Weighted clusters for a compass–Heisenberg-type model on the trillium lattice, K = (−1, −1, −1), J = −0.3

Spins 1/2 with Pauli matrices σ = (X, Y, Z) sit on the infinite trillium lattice (a chiral cubic net with three triangles at each site). Its 3D cell has four sites (A1 to A3, B), and A3(−1,1,−1) is A3 shifted by (−1,1,−1) cells. Each cell's twelve bonds form three symmetry classes:
class 1, K₁ = −1: x-bonds A1–A2, A1–A3, A2–A3(−1,1,−1) (making chains)
class 2, K₂ = −1: x-bonds A1–A2(1,0,0), A1–A3(0,0,−1), A2–A3(−1,0,−1) (making triangles)
class 3, K₃ = −1: y-bonds A1–B(0,−1,0), A2–B, A3–B(1,−1,0); z-bonds A1–B, A2–B(0,0,−1), A3–B(0,−1,0) (making a connected net)
H = Σ K σᵞᵢσᵞⱼ + J Σ σᵢ·σⱼ counts each bond once, with J = −0.3. Here γ is the bond's own axis. Bound the ground-state energy per site, e.

Bounds are rounded outwards (lower ones down, upper ones up), and a tiny safety margin can shift even round values. Unless stated otherwise, gaps and percentages come from the printed numbers.

Let k₁, k₂, k₃ be the means of ⟨σᵞσᵞ⟩ over each class and c₁, c₂, c₃ those of ⟨σ·σ⟩ over each class. Then e = −0.75 k₁ − 0.75 k₂ − 1.5 k₃ − 0.225 c₁ − 0.225 c₂ − 0.45 c₃. A symmetry that permutes the bonds' axes permutes X, Y and Z with them, by a rotation that includes time reversal if the permutation is odd. One bond is diagonal in Bell states, with levels 1.9, 0.7, −1.3, −1.3. Term by term, e ≥ −3 × 1.3 = −3.9000.

Any state bounds e from above. These repeat a unit along the given cell vectors, perhaps with commuting or disjoint gates on top, so that interval arithmetic can evaluate them on the infinite lattice.
optimized unit | repeated by | e ≤
four unentangled spins | (1,0,0) (0,1,0) (0,0,1) | −2.4 + 10⁻⁶
four spins with 12 commuting gates exp(−iθSᶻSᶻ), one a bond, in local axes | (1,0,0) (0,1,0) (0,0,1) | −2.4986
one 16-site cluster | (1,1,1) (1,1,−1) (1,−1,1) | −2.4600
one 16-site cluster joined by four 4-site gates | (1,1,−2) (1,0,1) (0,1,1) | −2.4919

For Anderson's cluster bound, spread one cell's total couplings, −3 for k₁, −3 for k₂, −6 for k₃, −0.9 for c₁, −0.9 for c₂ and −1.8 for c₃, over the matching terms in a cluster, to make an operator W. Averaged over its symmetry copies, ⟨W⟩ = 4e in the ground state, so e ≥ λ/4 for its lowest eigenvalue λ. The weights can be tuned, and other terms added with weights that cancel over equivalent places, since neither changes that average. These are four of 34 clusters tried with tuned weights, each the best trade-off of bound and simplicity in its size range, except IV, picked as a weaker contrast:
I, a triangle with two of its twelve neighbours and one further site: A1, A2, B, A3(0,0,−1), A3(−1,0,−1), B(0,−1,−1)
II, a triangle with four of its twelve neighbours and one further site: A1, A2, B, A3(0,0,−1), A3(−1,0,−1), B(0,−1,−1), B(0,−1,0), B(0,0,−1)
III, a triangle with six of its twelve neighbours and one further site: A1, A2, B, A3(0,0,−1), A3(−1,0,−1), B(0,−1,−1), A1(−1,0,0), A2(1,0,0), B(0,−1,0), B(0,0,−1)
IV, a class-2 triangle with six of its twelve neighbours and two further sites: A1, A2(1,0,0), A3(0,0,−1), A2, A3, A1(1,0,0), A1(0,0,−1), A2(1,−1,0), A3(0,1,−1), B(0,0,−1), B(1,−1,0)

The table has certified lower bounds on e, with the number of free weights in brackets. The gap is from a row's best bound to the best trial state's energy, relative to that energy's magnitude, 2.4986.
cluster | sites | bonds by class | equal weights | tuned weights | added pair terms | added four-site terms | gap | seconds
I | 6 | 1+2+4 | −2.6850 | −2.6301 (2) | −2.6297 (5) | none free | 5.2% | 0.2
II | 8 | 1+2+6 | −2.5857 | −2.5472 (4) | −2.5281 (19) | not run | 1.2% | 0.3
III | 10 | 1+6+6 | −2.6230 | −2.5341 (8) | −2.5263 (39) | not run | 1.1% | 3
IV | 11 | 6+3+6 | −3.1837 | none free | −3.1833 (1) | not run | 27% | 1
On III, tuned weights close 71% of the gap from −2.6230 and added pair terms 6.3%. The 10 sites of III beat the 11 of IV by 0.657.

Number the sites of III from 1 to 10. Each row's terms share its weight evenly.
for | terms | equal weight | mean in a ground state of that W | tuned weight
k₁ | 1–2 | −3 | 0.936 | −3
k₂ | 1–4, 2–5 | −1 | 0.839 | −3
k₂ | 1–8, 2–7 | −1 | 0.961 | −2.9
k₂ | 4–8, 5–7 | −1 | 0.868 | 2.9
k₃ | 1–3, 2–3 | −2 | 0.152 | −3.3
k₃ | 1–9, 2–10 | −2 | 0.207 | −2.6
k₃ | 4–6, 5–6 | −2 | 0.476 | −0.1
c₁ | 1–2 | −0.9 | 0.932 | −0.9
c₂ | 1–4, 2–5 | −0.3 | 0.851 | −0.5
c₂ | 1–8, 2–7 | −0.3 | 0.969 | −0.4
c₂ | 4–8, 5–7 | −0.3 | 0.894 | 0
c₃ | 1–3, 2–3 | −0.6 | 0.979 | −0.9
c₃ | 1–9, 2–10 | −0.6 | 0.971 | −0.9
c₃ | 4–6, 5–6 | −0.6 | 0.869 | 0
Equal weights let k₃ be 0.152 on 1–3 but 0.476 on the equivalent 4–6. Tuning gives these two terms the weights −1.7 and −0.050, and both means become 0.186 in a mixture of the tuned W's lowest states. With these rounded weights, interval Cholesky factorization proves W ≥ −10.1398, so e ≥ −2.5350. The table's −2.5341 comes from a separate certificate, with the weights tuned to seven decimals.

That optimum still tells apart operators that the lattice makes equivalent. Added terms equalize the sets (a), (b) and (c) in turn, each the best of up to four tried, using seven of the 31 further free weights.
set | added terms | mean just before its turn | weight
(a) | Y₃Y₉, Z₃Z₁₀ | 0.039 | 0.13
(a) | Y₃Y₁₀, Z₃Z₉ | −0.056 | −0.21
(a) | Y₆Y₉, Z₆Z₁₀ | −0.012 | 0.04
(a) | Y₆Y₁₀, Z₆Z₉ | 0.004 | 0.04
(b) | Y₂Y₆, Z₁Z₆ | 0.008 | −0.08
(b) | Y₃Y₇, Z₃Z₈ | 0.001 | −0.04
(b) | Y₄Y₉, Z₅Z₁₀ | 0.129 | 0.12
(c) | X₁X₁₀, X₂X₉ | 0.916 | −1.27
(c) | X₄X₁₀, X₅X₉ | 0.930 | 0.57
(c) | X₇X₉, X₈X₁₀ | 0.956 | 0.7
The 14 earlier weights are now −3, −2.2, −2.99, 2.19, −3.25, −2.74, −0.01, −0.9, −0.83, −0.09, 0.02, −1.58, −0.18, −0.04. With this rounding, W ≥ −10.1155, so e ≥ −2.5289, a gain of 0.0061. With unrounded weights, the three steps bring 32%, 36% and 32% of the gain. The table's −2.5263 comes from a separate certificate, with all 39 free weights tuned to seven decimals.

The best lower bound is the table's entry for III with added pair terms, whose certificate isn't printed. So −2.5263 ≤ e ≤ −2.4986, which is 0.0986 to 0.1263 below the unentangled state's −2.4. Diagonalizing 16 sites with periods (1,1,−1) (1,0,1) (1,−1,−1) gives an uncertified −2.4998.
uncertified mean | optimum of cluster III | best trial state | difference × coefficient in e
k₁ | 0.9413 | 0.9666 | −0.0190
k₂ | 0.9408 | 0.9666 | −0.0194
k₃ | 0.1715 | 0.1266 | 0.0674
c₁ | 0.9189 | 0.9500 | −0.0070
c₂ | 0.9583 | 0.9666 | −0.0019
c₃ | 0.9667 | 0.9504 | 0.0073
The last column adds up to 0.0274, which differs from cluster III's gap of 0.0277 owing to rounding.

Retuning cluster III, without added terms, at other values of J gives these bounds, beside some of its uncertified means:
J | e ≥ | c₁ | c₂ | c₃
−0.9 | −4.2828 | 0.97 | 0.99 | 0.99
−0.7 | −3.6946 | 0.96 | 0.98 | 0.98
−0.5 | −3.1108 | 0.94 | 0.98 | 0.98
−0.1 | −1.9718 | 0.85 | 0.93 | 0.94
0.1 | −1.6325 | 0.92 | 0.88 | −0.49
0.5 | −1.5001 | 1.00 | 1.00 | −1.00
Used as a trial state at another J, the original ground state has energy e + (0.75 c₁ + 0.75 c₂ + 1.5 c₃)(J + 0.3), which can't be below that row's bound. Since e ≤ −2.4986, J = −0.1 gives 0.75 c₁ + 0.75 c₂ + 1.5 c₃ ≥ (−1.9718 + 2.4986)/0.2 ≥ 2.634 and J = −0.9 gives 0.75 c₁ + 0.75 c₂ + 1.5 c₃ ≤ (−4.2828 + 2.4986)/(−0.6) ≤ 2.974.